Entropy of a five-state model with exclusions on the square lattice

Each site of the infinite square lattice is in one of the states a, b, c, d, e. Nearest neighbours may not form the pairs ad, ae, bc, be, cd, ce or dd, in either order. All allowed configurations have weight 1. Bound κ = lim Z^(1/N), where Z sums these weights on a rectangle of N sites with free boundaries. The entropy per site is ln κ.

Bounds are rounded outwards (lower ones down, upper ones up), and the gaps between them come from the printed numbers.

Let λₙ and μₙ be the growth factors of Z per row on an open strip and on a cylinder, with rows of n sites. Building Z column by column instead uses a matrix S that is symmetric, because the weights are mirror symmetric. Rayleigh's principle for S, with half of a strip as trial vector, gives κ^(n−m) ≥ λₙ/λₘ for odd m < n, and tr Sⁿ gives κⁿ ≤ μₙ for even n (Calkin–Wilf).

Each growth factor is the top eigenvalue of a transfer matrix T. Rows equivalent under spatial symmetry form one class. Entry (i, j) sums the weights of all rows of class j that can follow one of class i. Rows that are forbidden, or that nothing can follow, are left out.

Strip of 1, on a, b, c, d, e: T = [1 1 1 0 0; 1 1 0 1 0; 1 0 1 0 0; 0 1 0 0 1; 0 0 0 1 1] has the characteristic factor x⁴ − 3x³ − x² + 5x + 1, so λ₁ ≈ 2.5764.
Strip of 2, on aa, ab, ac, bb, bd, cc, de, ee: T = [1 2 2 1 0 1 0 0; 1 2 1 1 1 0 0 0; 1 1 2 0 0 1 0 0; 1 2 0 1 2 0 0 0; 0 1 0 1 1 0 1 0; 1 0 2 0 0 1 0 0; 0 0 0 0 1 0 1 1; 0 0 0 0 0 0 2 1] maps (223, 188, 156, 175, 87, 121, 22, 10) to (1207, 1017, 844, 948, 472, 656, 119, 54), so 54/10 ≤ λ₂ ≤ 472/87. Numerically, λ₂ ≈ 5.4132. Closing it changes nothing, so μ₂ = λ₂.
Cylinder of 3, on aaa, aab, aac, abb, acc, bbb, bbd, ccc, dee, eee: T = [1 3 3 3 3 1 0 1 0 0; 1 3 2 3 1 1 1 0 0 0; 1 2 3 1 3 0 0 1 0 0; 1 3 1 3 0 1 2 0 0 0; 1 1 3 0 3 0 0 1 0 0; 1 3 0 3 0 1 3 0 0 0; 0 1 0 2 0 1 2 0 0 0; 1 0 3 0 3 0 0 1 0 0; 0 0 0 0 0 0 0 0 2 1; 0 0 0 0 0 0 0 0 3 1] has the characteristic factor x⁸ − 17x⁷ + 65x⁶ + 41x⁵ − 152x⁴ − 55x³ + 44x² + 3x − 2, so μ₃ ≈ 10.688.

Each eigenvalue lies between a Rayleigh quotient and the largest ratio (Tv)ᵢ/vᵢ of a positive vector (Collatz–Wielandt), and what follows uses those enclosures unrounded, or the exact values. The table takes the best m, and gives the least gap so far in ln κ over the entropy, Δ ≈ 0.775 per site. The time at n = 5 includes finding μ₅.
n | m | κ ≥ | κ ≤ | gap/Δ | time
2 | 1 | 2.1010 | 2.3267 | 13% | <0.01 s
3 | 1 | 2.1320 | – | 11% | <0.01 s
4 | 3 | 2.1698 | 2.1873 | 1.0% | 0.02 s
5 | 3 | 2.1704 | – | 1.0% | 0.06 s
6 | 5 | 2.1711 | 2.1745 | 0.20% | 0.6 s
7 | 5 | 2.1711 | – | 0.20% | 0.8 s
8 | 7 | 2.17117 | 2.17206 | 0.053% | 16 s

The trial vector may also weight the states a, b, c, d, e along each side of the strip: (7, 6, 5, 3, 1) lifts √(λ₃/λ₁) from 2.1320 to 2.1694, and (10, 9, 8, 6, 0) lifts √(λ₅/λ₃) from 2.17040 to 2.17113.

Altogether 0.77526 ≤ ln κ ≤ 0.77568. With activities exp(∓0.05) for state a, μ₈ gives κ ≤ 2.11578 and κ ≤ 2.23198. By convexity, with κ ≥ 2.17117, its share ρ of the sites obeys 0.516 ≤ ρ ≤ 0.553.